Magnetization steps of spins 1/2 on a ring of 11 with third-neighbour bonds

All 11 sites have spin s = 1/2. H = Σ J Sᵢ·Sⱼ over 22 bonds:
J = 2 on 1–4, 1–9, 2–5, 2–10, 3–6, 3–11, 4–7, 5–8, 6–9, 7–10, 8–11
J = 1 on 1–2, 1–11, 2–3, 3–4, 4–5, 5–6, 6–7, 7–8, 8–9, 9–10, 10–11
Bound the lowest energy E(S) of each total spin. With M the total Sᶻ, which M are provably the ground state's in H − hM?

Bounds on E(S) are rounded outwards (lower ones down, upper ones up), and the largest ε is rounded up. Gaps, steps and percentages come from the printed numbers.

The polarized state has E(11/2) = 11×0.25 + 11×0.5 = 8.25. A magnon Σ uᵢS⁻ᵢ lowers this by ε if εuᵢ = Σⱼ J sⱼ(uᵢ − uⱼ). Here Σⱼ J sⱼ is 3 on every site, which leads to ε(ε⁵ − (33/2)ε⁴ + (209/2)ε³ − (2541/8)ε² + (7447/16)ε − 8459/32)² = 0. The largest ε is just under 5.2693 (2-fold). Magnons are bosons whose hard cores and SᶻSᶻ repulsion (J > 0) only raise the energy, so E(11/2 − k) ≥ 8.25 − 5.2693k, and ε is the saturation field.

For S = 3/2, split H − 4M into solvable pieces and their symmetry images, whose minima add up to a lower bound. S(A) sums the spins on the sites A, and a ⊗ b → c gives the sizes of two spins and of their sum. M′ is a piece's own M:
  S₁·S₄ − M′ is least at 1/2 ⊗ 1/2 → 0: −0.75 − 1×0 = −0.75; likewise S₁·S₉, S₂·S₅, S₂·S₁₀, S₃·S₆, S₃·S₁₁, S₄·S₇, S₅·S₈, S₆·S₉, S₇·S₁₀ and S₈·S₁₁
  0.5 S(1,3)·S(4,11) − 0.5M′ is least at 1 ⊗ 1 → 0: 0.5×(−2) − 0.5×0 = −1 [11 images]
Bonds in several pieces get their full J: 2×0.5 = 1 on 1–2; 1 + 2×0.5 = 2 on 1–4 (and bonds equivalent by symmetry). The pieces' fields total 2×1 + 4×0.5 = 4 on every site. The sum is −11×0.75 − 11×1 = −19.25, so at M = S, E(S) ≥ −19.25 + 4S.

A moment bound minimizes ⟨H⟩ requiring only ⟨O†O⟩ ≥ 0 for spin polynomials O of a given degree (at degree 3, scalars and vectors on connected sites), and that S² acts as S(S+1) in the moments used. From degree 2 it also uses two facts about a sector's lowest state: ⟨[H, Sᵢ·Sⱼ×Sₖ]⟩ = 0, and ⟨[O, [H, O]]⟩ ≥ 0 for O = Σ c Sᵢ·Sⱼ. At S = 3/2 the sizes are 5 (<0.1 s), 65 (<0.1 s) and 359 (0.6 s) moments. Certified bounds on E(S), with the pieces retuned for each S:
S | multiplets | magnons ≥ | pieces ≥ | degree 1 ≥ | degree 2 ≥ | degree 3 ≥ | trial ≤
9/2 | 10 | 2.980 | 2.250 | −6.866 | 2.935 | 2.980 | 2.981
7/2 | 44 | −2.289 | −3.750 | −11.177 | −2.011 | −1.721 | −1.522
5/2 | 110 | −7.558 | −9.125 | −14.530 | −6.021 | −5.603 | −5.209
3/2 | 165 | −12.828 | −13.250 | −16.925 | −8.767 | −8.392 | −8.219
1/2 | 132 | −18.097 | −13.750 | −18.362 | −10.075 | −9.746 | −9.665

Relative to the spectrum's width, about 8.25 + 9.665 = 17.915, the worst gaps to the trial energies are 47% for magnons (at S = 1/2), 28% for pieces (at S = 3/2), 55% for degree 1 (at S = 9/2), 4.5% for degree 2 (at S = 5/2) and 2.2% for degree 3 (at S = 5/2).

M = S is lowest wherever its trial energy − hS is below the lower bound − hS′ of every other spin S′. That proves these steps below saturation:
  M = 1/2 between h = 0 and −8.392 + 9.665 = 1.273
  M = 3/2 between h = −8.219 + 9.746 = 1.527 and −5.603 + 8.219 = 2.616
  M = 5/2 between h = −5.209 + 8.392 = 3.183 and −1.721 + 5.209 = 3.488
  M = 7/2 between h = −1.522 + 5.603 = 4.081 and 2.98 + 1.522 = 4.502
  M = 9/2 between h = 2.981 + 1.721 = 4.702 and 8.25 − 2.981 = 5.269
The widest of these, at 1/11 of the full M, spans 24% of the saturation field.